Moment hierarchy for the spin-1 Heisenberg model on a modulated pyrochlore lattice, J = (1, 0.5, 0.2)

Spins 1 sit on an infinite pyrochlore lattice with a periodic pattern of couplings. Its 3D cell has four sites (A1 to A4), and A4(0,1,0) is A4 shifted by (0,1,0) cells. Each cell's twelve bonds form three symmetry classes:
class 1, J₁ = 1: A1–A3, A1–A4(0,1,0), A2–A3(1,0,1), A2–A4 (making chains)
class 2, J₂ = 0.5: A1–A3(1,0,0), A1–A4, A2–A3, A2–A4(0,1,1) (making chains)
class 3, J₃ = 0.2: A1–A2, A1–A2(0,0,−1), A3–A4, A3–A4(−1,1,0) (making chains)
H = Σ J Sᵢ·Sⱼ counts each bond once, with ħ = 1. Bound the ground-state energy per site, e.

Bounds and proved ranges are rounded outwards (lower ends down, upper ends up), and a tiny safety margin can shift even round values. Gaps and percentages come from the printed numbers.

Let c₁, c₂, c₃ be the means of ⟨S·S⟩ over each class. Then e = c₁ + 0.5 c₂ + 0.2 c₃. Squares give a first bound. Their four-spin terms cancel by S×S = iS, and an unbonded pair is given its extreme S·S.
Let S be A1's spin, and L₁ the sum over A3, A4(0,1,0), L₂ the sum over A3(1,0,0), A4 and L₃ the sum over A2, A2(0,0,−1). For U = −3.46 S − L₁ − 0.45 L₂ − 0.04 L₃ + iS×(L₁ + 0.45 L₂ + 0.04 L₃) and V = 3.46 + S·(L₁ + 0.45 L₂ + 0.04 L₃),
  0 ≤ U†·U + V² = 35.9148 + 17.76 S·L₁ + 8.7345 S·L₂ + 0.8256 S·L₃ + 3L₁² + 2.7 L₁·L₂ + 0.24 L₁·L₃ + 0.6075 L₂² + 0.108 L₂·L₃ + 0.0048 L₃².
On average S·L₁ = 2c₁, S·L₂ = 2c₂, S·L₃ = 2c₃, L₁² ≤ 6, L₁·L₂ ≤ 2 + 2c₃, L₁·L₃ ≤ 2 + 2c₂, L₂² ≤ 6, L₂·L₃ ≤ 2 + 2c₁ and L₃² ≤ 6, so 35.736 c₁ + 17.949 c₂ + 7.0512 c₃ ≥ −63.6846.
Multiplying by 0.02798 gives e ≥ −1.7819 + R, with the remainder R = 0.00011 c₁ − 0.00222 c₂ + 0.00271 c₃ (rounded away from zero). Since c₁ ≥ −2, c₂ ≤ 1 and c₃ ≥ −2, R ≥ −0.00786. So e ≥ −1.7898.

Any state bounds e from above. These repeat a unit along the given cell vectors, perhaps with commuting or disjoint gates on top, so that interval arithmetic can evaluate them on the infinite lattice.
optimized unit | repeated by | e ≤
four unentangled spins | (1,0,0) (0,1,0) (0,0,1) | −1.3 + 10⁻⁶
four spins with 12 commuting gates exp(−iθSᶻSᶻ), one a bond, in local axes | (1,0,0) (0,1,0) (0,0,1) | −1.5467
two 10-site clusters | (1,0,0) (1,−2,1) (0,1,2) | −1.5228
one 8-site cluster joined by two 3-site and one 2-site gate | (1,0,0) (0,1,2) (0,1,0) | −1.5621

The matrix ⟨P†Q⟩ over any list of operators is positive semidefinite in every state. A ground state averaged over symmetries keeps its energy, so entries can be equated under translations and 8 point operations, and many vanish or coincide by spin symmetries and time reversal. Optimizing over the remaining entries, or moments, is a semidefinite program, whose dual certificate is verified in interval arithmetic. The list is centred on A1, with 1 included, and reach is the sum of an operator's sites' distances from the centre, in bonds. For example, with A1, A3, A4 as sites 0 to 2, the matrix's real part, summed over components, includes
P \ Q | S₀ | S₁ | S₂ | iS₀×S₁ | iS₀×S₂
S₀ | 2 | c₁ | c₂ | −c₁ | −c₂
S₁ | c₁ | 2 | c₃ | c₁ | 0
S₂ | c₂ | c₃ | 2 | 0 | c₂
iS₀×S₁ | −c₁ | c₁ | 0 | 4 − c₁ − ⟨(S₀·S₁)²⟩ | 2c₃ − Re⟨(S₀·S₁)(S₀·S₂)⟩
iS₀×S₂ | −c₂ | 0 | c₂ | 2c₃ − Re⟨(S₀·S₁)(S₀·S₂)⟩ | 4 − c₂ − ⟨(S₀·S₂)²⟩

rung | operators added (how many) | moments | e ≥ | relative gap to −1.5621 | uncertified c₁, c₂, c₃ | seconds
1 | Sᵢ to reach 1 (7) | 9 | −2.6001 | 66% | −2.00, −2.00, 2.00 | <0.1
2 | Sᵢ to reach 2 (25) | 48 | −2.6001 | 66% | −2.00, −2.00, 2.00 | <0.1
3 | Sᵢ·Sⱼ on bonds to reach 4 (48) | 255 | −2.6001 | 66% | −2.00, −2.00, 2.00 | <0.1
4 | Sᵢ×Sⱼ on bonds to reach 3 (30) | 461 | −1.6757 | 7.3% | −1.36, −0.95, 0.80 | 0.1
5 | rank-2 SᵢSⱼ on bonds to reach 3 (30) | 461 | −1.6757 | 7.3% | −1.36, −0.95, 0.80 | 0.1
6 | products of spins two steps apart to reach 2 (81) | 1224 | −1.6505 | 5.7% | −1.34, −0.93, 0.79 | 1
7 | three-spin products to reach 2 (60) | 1369 | −1.6435 | 5.2% | −1.34, −0.93, 0.79 | 2
8 | Sᵢ to reach 4 (151); Sᵢ×Sⱼ on bonds to reach 4 (48); rank-2 SᵢSⱼ on bonds to reach 4 (48) | 4021 | −1.6277 | 4.2% | −1.32, −0.92, 0.78 | 18
Rank 2 is the symmetric traceless part of the tensor product, and pairs two steps apart get all three products. Three-spin products live on connected triples, as Sᵢ(Sⱼ·Sₖ) and Sᵢ·(Sⱼ×Sₖ). The levels of a bond require −c₃ ≥ −1, but rungs 1, 2 and 3 have −2.00, −2.00 and −2.00. Rung 4 has −0.80.

Starting from rung 7's −1.6435, each group of operators is either dropped or extended by one shell, and the extensions' gains were used to choose rung 8:
operators | e ≥ if dropped | next reach (how many) | moments | e ≥ if extended
Sᵢ | −1.6824 | 3 (73) | 2055 | −1.6328
Sᵢ·Sⱼ on bonds | −1.6507 | 5 (102) | 2069 | −1.6431
Sᵢ×Sⱼ on bonds | −1.6931 | 4 (48) | 1817 | −1.6425
rank-2 SᵢSⱼ on bonds | −1.6435 | 4 (48) | 1817 | −1.6435
products of spins two steps apart | −1.6565 | 3 (189) | 3166 | −1.6411
three-spin products | −1.6505 | 3 (140) | 2595 | −1.6386
Dropping Sᵢ×Sⱼ on bonds costs most, 0.0496 or 61% of that rung's gap. Of the extensions that were run, that of Sᵢ gains most, 0.0107 or 13% of that rung's gap.

Rung 8 raises the −1.7898 worked out above to −1.6277, with a separate certificate that isn't printed. So −1.6277 ≤ e ≤ −1.5621, which is 0.2621 to 0.3277 below the unentangled state's −1.3. Minimizing and maximizing a mean under rung 7 and e ≤ −1.5621 bounds it too.
symmetry-averaged mean | rung 8, uncertified | best trial state | proved range
c₁ | −1.324 | −1.316 | −1.437 to −1.119
c₂ | −0.917 | −0.797 | −1.235 to −0.394
c₃ | 0.775 | 0.759 | 0.315 to 0.976
S·S on A1–A2(1,0,0) (2 steps) | 0.687 | not run | −0.175 to 0.981
S·S on A1–A2(0,1,0) (2 steps) | 0.857 | not run | ≥ 0.488
S·S on A1–A1(1,−1,0) (3 steps) | 0.669 | not run | ≥ −0.377
S·S on A1–A1(1,0,1) (3 steps) | 0.697 | not run | not run
S·S on A1–A1(1,1,1) (4 steps) | 0.790 | not run | not run

At other values of J₃, rung 7 and a state with commuting gates, its repeating unit and angles chosen afresh for each row, give these bounds, beside the rung's uncertified means:
J₃ | e ≥ | e ≤ | relative gap | c₁ | c₂ | c₃ | S·S on A1–A2(1,0,0)
−0.4 | −2.1716 | −2.0936 | 3.7% | −1.26 | −1.08 | 0.93 | 0.88
−0.2 | −1.9884 | −1.9080 | 4.2% | −1.28 | −1.05 | 0.90 | 0.85
0 | −1.8107 | −1.7253 | 4.9% | −1.30 | −1.01 | 0.87 | 0.81
0.4 | −1.5045 | −1.3746 | 9.5% | −1.39 | −0.64 | 0.52 | 0.45
0.6 | −1.5181 | −1.3827 | 9.8% | −1.37 | 0.53 | −0.69 | 0.41
1 | −1.9239 | −1.8030 | 6.7% | −1.17 | 0.84 | −1.17 | 0.71